Sharing out the kinetic energy in Be₃HeH₄¹⁷⁺ as a piece of the diamond lattice

Nuclei 1–8, of charges 1, 4, 1, 1, 2, 4, 4, 1, are fixed at (0,2,4), (1,1,3), (1,3,1), (2,0,0), (2,2,2), (3,1,1), (3,3,3) and (4,4,2), in units of 0.6/√3. An electron in ℝ³, at distances r₁, …, r₈ from them, has H = −½Δ − 1/r₁ − 4/r₂ − 1/r₃ − 1/r₄ − 2/r₅ − 4/r₆ − 4/r₇ − 1/r₈ in atomic units. How well do fragments of fewer than 8 nuclei bound its ground energy E from below?

Bounds are rounded outwards (lower ones down, upper ones up). Gaps, and the percentages of them closed, come from the printed bounds.

The point group C₃ makes the sites within {1,4,8} and {2,6,7} equivalent. The distances are
site | to 1 | to 2 | to 3 | to 4 | to 5 | to 6 | to 7 | to 8
1 | 0 | 0.6 | 1.15 | 1.70 | 0.980 | 1.51 | 1.15 | 1.70
2 | 0.6 | 0 | 0.980 | 1.15 | 0.6 | 0.980 | 0.980 | 1.51
3 | 1.15 | 0.980 | 0 | 1.15 | 0.6 | 0.980 | 0.980 | 1.15
5 | 0.980 | 0.6 | 0.6 | 0.980 | 0 | 0.6 | 0.6 | 0.980

If H is an average of Hamiltonians with charges on fewer sites, E is at least the average of their ground energies, since H's ground state is a trial state for each of these fragments. If each fragment's weight is shared among its images under C₃, it's enough to match the total charges 3 on {1,4,8}, 12 on {2,6,7}, 1 on {3} and 2 on {5}. Single atoms do best with charge 18 each and the weights 1/6, 2/3, 1/18 and 1/9, which gives E ≥ −162. For more sites, a search with linear programs picks weights, and charges in steps of 1. Beyond pairs it skips some sets of sites, favouring the most spread out. Pairs are certified in spheroidal coordinates, larger fragments by Birman–Schwinger.

With nearest-neighbour pairs:
−½Δ − 5/r₁ − 13/r₂ (sites 0.6 apart) ≥ −92.86, weight 3/5
−½Δ − 13/r₂ − 5/r₅ (sites 0.6 apart) ≥ −92.86, weight 21/65
−½Δ − 13/r₃ − 5/r₅ (sites 0.6 apart) ≥ −92.86, weight 1/13
The charges add up: (3/5)(5) = 3 on {1,4,8}; (3/5)(13) + (21/65)(13) = 12 on {2,6,7}; (1/13)(13) = 1 on {3}; (21/65)(5) + (1/13)(5) = 2 on {5}. So E ≥ −(3/5)(92.86) − (21/65)(92.86) − (1/13)(92.86) ≥ −92.86.

With all pairs:
−½Δ − 9/r₁ − 9/r₅ (sites 0.980 apart) ≥ −49.80, weight 2/9
−½Δ − 9/r₁ − 9/r₆ (sites 1.51 apart) ≥ −46.47, weight 1/9
−½Δ − 9/r₂ − 9/r₃ (sites 0.980 apart) ≥ −49.80, weight 1/9
−½Δ − 9/r₂ − 9/r₆ (sites 0.980 apart) ≥ −49.80, weight 5/9
The charges add up: (2/9)(9) + (1/9)(9) = 3 on {1,4,8}; (1/9)(9) + (1/9)(9) + (5/9)(18) = 12 on {2,6,7}; (1/9)(9) = 1 on {3}; (2/9)(9) = 2 on {5}. So E ≥ −(2/9)(49.80) − (1/9)(46.47) − (1/9)(49.80) − (5/9)(49.80) ≥ −49.43.

With triples:
−½Δ − 6/r₁ − 6/r₄ − 6/r₅ (sites 1.70, 0.980, 0.980 apart) ≥ −30.52, weight 11/84
−½Δ − 6/r₁ − 5/r₅ − 5/r₆ (sites 0.980, 1.51, 0.6 apart) ≥ −28.12, weight 1/14
−½Δ − 7/r₁ − 6/r₅ − 6/r₆ ≥ −36.39, weight 1/7
−½Δ − 6/r₂ − 6/r₃ − 6/r₆ (sites 0.980, 0.980, 0.980 apart) ≥ −31.43, weight 1/6
−½Δ − 6/r₂ − 6/r₆ − 6/r₇ (sites 0.980, 0.980, 0.980 apart) ≥ −31.43, weight 41/84
The charges add up: (11/84)(12) + (1/14)(6) + (1/7)(7) = 3 on {1,4,8}; (1/14)(5) + (1/7)(6) + (1/6)(12) + (41/84)(18) = 12 on {2,6,7}; (1/6)(6) = 1 on {3}; (11/84)(6) + (1/14)(5) + (1/7)(6) = 2 on {5}. So E ≥ −(11/84)(30.52) − (1/14)(28.12) − (1/7)(36.39) − (1/6)(31.43) − (41/84)(31.43) ≥ −31.79.

With quadruples:
−½Δ − 5/r₁ − 5/r₃ − 5/r₆ − 5/r₇ (sites 1.15, 1.51, 1.15, 0.980, 0.980, 0.980 apart) ≥ −28.61, weight 11/87
−½Δ − 6/r₁ − 5/r₅ − 5/r₆ (sites 0.980, 1.51, 0.6 apart) ≥ −28.12, weight 6/29
−½Δ − 7/r₁ − 6/r₅ − 6/r₆ ≥ −36.39, weight 14/87
−½Δ − 6/r₂ − 6/r₃ − 6/r₆ (sites 0.980, 0.980, 0.980 apart) ≥ −31.43, weight 16/261
−½Δ − 6/r₂ − 6/r₆ − 6/r₇ (sites 0.980, 0.980, 0.980 apart) ≥ −31.43, weight 4/9
The charges add up: (11/87)(5) + (6/29)(6) + (14/87)(7) = 3 on {1,4,8}; (11/87)(10) + (6/29)(5) + (14/87)(6) + (16/261)(12) + (4/9)(18) = 12 on {2,6,7}; (11/87)(5) + (16/261)(6) = 1 on {3}; (6/29)(5) + (14/87)(6) = 2 on {5}. So E ≥ −(11/87)(28.61) − (6/29)(28.12) − (14/87)(36.39) − (16/261)(31.43) − (4/9)(31.43) ≥ −31.19.

All 8 nuclei together, with 10 Sturmian shells each, give −26.73 ≤ E ≤ −26.57 in 2.0 s. Gaps are measured from −26.57.
fragments | site sets tried | lower | gap/(−E) | previous gap closed | added time
atoms | 4 | −162 | 510% | – | –
nearest-neighbour pairs | 3 | −92.86 | 249% | 51% | 0.6 s
all pairs | 10 | −49.43 | 86% | 66% | 0.5 s
triples | 11 | −31.79 | 20% | 77% | 17 s
quadruples | 9 | −31.19 | 17% | 11% | 42 s

By weight, the chosen pairs are 1.04 apart, against 1.06 over all 28 pairs. Searching again without one pair and its equivalents takes −49.43 to −78.36 for {2,6}, −50.29 for {1,5}, −49.65 for {2,3} and −49.58 for {1,6}. The pair bound lets each fragment choose its own state, with these uncertified moments:
state | ⟨−½Δ⟩ | ⟨1/r⟩ at 1,4,8 | ⟨1/r⟩ at 2,6,7 | ⟨1/r⟩ at 3 | ⟨1/r⟩ at 5
{1,5}, charges 9, 9 | 39.9 | 4.98 | – | – | 4.98
{1,6}, charges 9, 9 | 40.5 | 4.83 | 4.83 | – | –
{2,3}, charges 9, 9 | 39.9 | – | 4.98 | 4.98 | –
{2,6}, charges 9, 9 | 39.9 | – | 4.98 | – | –
all 8 | 6.4 | 1.04 | 1.95 | 1.26 | 2.65
On average they pay 40.0 of kinetic energy for 89.4 of attraction, where the real state pays 6.4 for 33.0.

The nuclei repel by at least 153.4, so the −92.86 from nearest-neighbour pairs, unlike the atoms' bound, puts this geometry above −8, the energy of Be³⁺ and 7 distant bare nuclei.